Barta's bound for the Heisenberg model on a 13-site fragment of the square lattice

For 13 spins 1/2, H = Σ Sᵢ·Sⱼ over 18 bonds: the path 5–6–…–9, 1–2, 1–5, 2–3, 2–6, 3–4, 3–7, 4–8, 6–10, 7–11, 8–12, 9–13, 10–11, 11–12, 12–13. Bound the lowest energy E with total Sᶻ = 1/2, and the step from E to the lowest energy with Sᶻ = 3/2.

Bounds are rounded outwards (lower ones down, upper ones up) unless marked “about”. Errors and the step's range come from the printed bounds.

Rotating the sublattice {1,3,6,8,11,13} by π about z (Marshall) makes every exchange element −1/2, so E ≥ min Hψ/ψ for any ψ > 0 on the 1716 configurations with 6 spins down. By Lieb–Mattis the ground state has spin (7 − 6)/2 = 1/2, so E is its energy. If a counts antiparallel bonds, ψ = 1 has Hψ/ψ = 4.5 − a. As a is at most 18 and averages 18×2×6×7/(13×12) = 126/13, −13.5 ≤ E ≤ −5.192.

Take ψ = tᵃ with t = 1.29. Exchanging an antiparallel bond's spins adds −½t^(the change in a) to the diagonal energy. The worst configuration at each a:
a | configurations | down spins of the worst | Hψ/ψ
18 | 1 | {1,3,6,8,11,13} | −4.5 − ½(2t⁻² + 4t⁻³ + 6t⁻⁴ + 4t⁻⁵ + 2t⁻⁶) ≥ −7.893
16 | 6 | {1,3,6,8,9,11} | −3.5 − ½(t² + t⁻¹ + 3t⁻² + 3t⁻³ + 4t⁻⁴ + 3t⁻⁵ + t⁻⁶) ≥ −7.571
15 | 12 | {1,3,6,9,11,12} | −3 − ½(t + 1 + 4t⁻¹ + 2t⁻² + 2t⁻³ + 4t⁻⁴ + t⁻⁵) ≥ −7.625
14 | 40 | {1,3,7,9,10,12} | −2.5 − ½(t + 4 + t⁻¹ + 3t⁻² + 4t⁻³ + t⁻⁴) ≥ −7.547
13 | 64 | {1,3,7,8,10,13} | −2 − ½(t² + t + 3 + 5t⁻¹ + 3t⁻²) ≥ −7.817
12 | 175 | {1,3,6,7,11,13} | −1.5 − ½(t⁶ + t + 2 + 2t⁻¹ + 4t⁻² + 2t⁻³) ≥ −7.893
11 | 260 | {1,6,7,8,9,11} | −1 − ½(t⁵ + 2t² + t + 1 + 3t⁻¹ + 3t⁻²) ≥ −7.660
10 | 328 | {1,3,7,8,9,11} | −0.5 − ½(t⁶ + t² + 2t + 4 + 2t⁻¹) ≥ −7.702
9 | 374 | {1,3,7,8,11,12} | −½(t⁶ + 2t³ + t² + 3 + 2t⁻¹) ≥ −7.559
8 | 259 | {1,2,3,11,12,13} | 0.5 − ½(2t⁵ + 2t² + 4t) ≥ −7.317
7 | 116 | {1,4,5,8,9,12} | 1 − ½(t⁶ + t⁴ + 2t³ + t² + 1 + t⁻¹) ≥ −6.556
6 | 59 | {1,2,3,4,9,13} | 1.5 − ½(2t⁵ + t³ + 3t²) ≥ −5.642
5 | 14 | {2,3,6,7,10,11} | 2 − ½(t⁶ + 2t⁴ + 2t³) ≥ −5.221
4 | 8 | {1,2,3,5,6,7} | 2.5 − ½(2t⁴ + 2t³) ≥ −2.416
So E ≥ −7.893. Raising t worsens the row a = 12, and lowering it a = 18. Numerically, those values of a hold 15% and 15% of the true state's weight.

For comparison, H is the sum of the stars of 2, 3 and 4 bonds around {1,3,6,8,11,13}, with the minima −(2 + 2)/4, −(3 + 2)/4 and −(4 + 2)/4, so E ≥ −2×1 − 2×1.25 − 2×1.5 = −7.5.

The eigenvector certifies −7.00600 ≤ E ≤ −7.00599. Barta's and Rayleigh's bounds, each optimized, with parameters counted after symmetry and errors relative to that upper end:
  tᵃ (1 parameter): −7.893 (13%) and −6.660 (4.9%)
  a factor per bond and site (15 parameters): −7.510 (7.2%) and −6.815 (2.7%)
  + pairs at distance 2 (28 parameters, 0.2 s): −7.345 (4.8%) and −6.942 (0.91%)
  + all pairs (41 parameters, 0.2 s): −7.254 (3.5%) and −6.967 (0.56%)
Rayleigh's best t is about 1.414, and at its unrounded value Barta's bound is about −10.0.

With 5 spins down, such functions give [−6.498, −6.177]. So by them alone the step lies between −6.498 + 6.967 = 0.469 and −6.177 + 7.254 = 1.077. That sector's eigenvector certifies [−6.20412, −6.20411], and the two eigenvectors narrow the difference to [0.80187, 0.80189].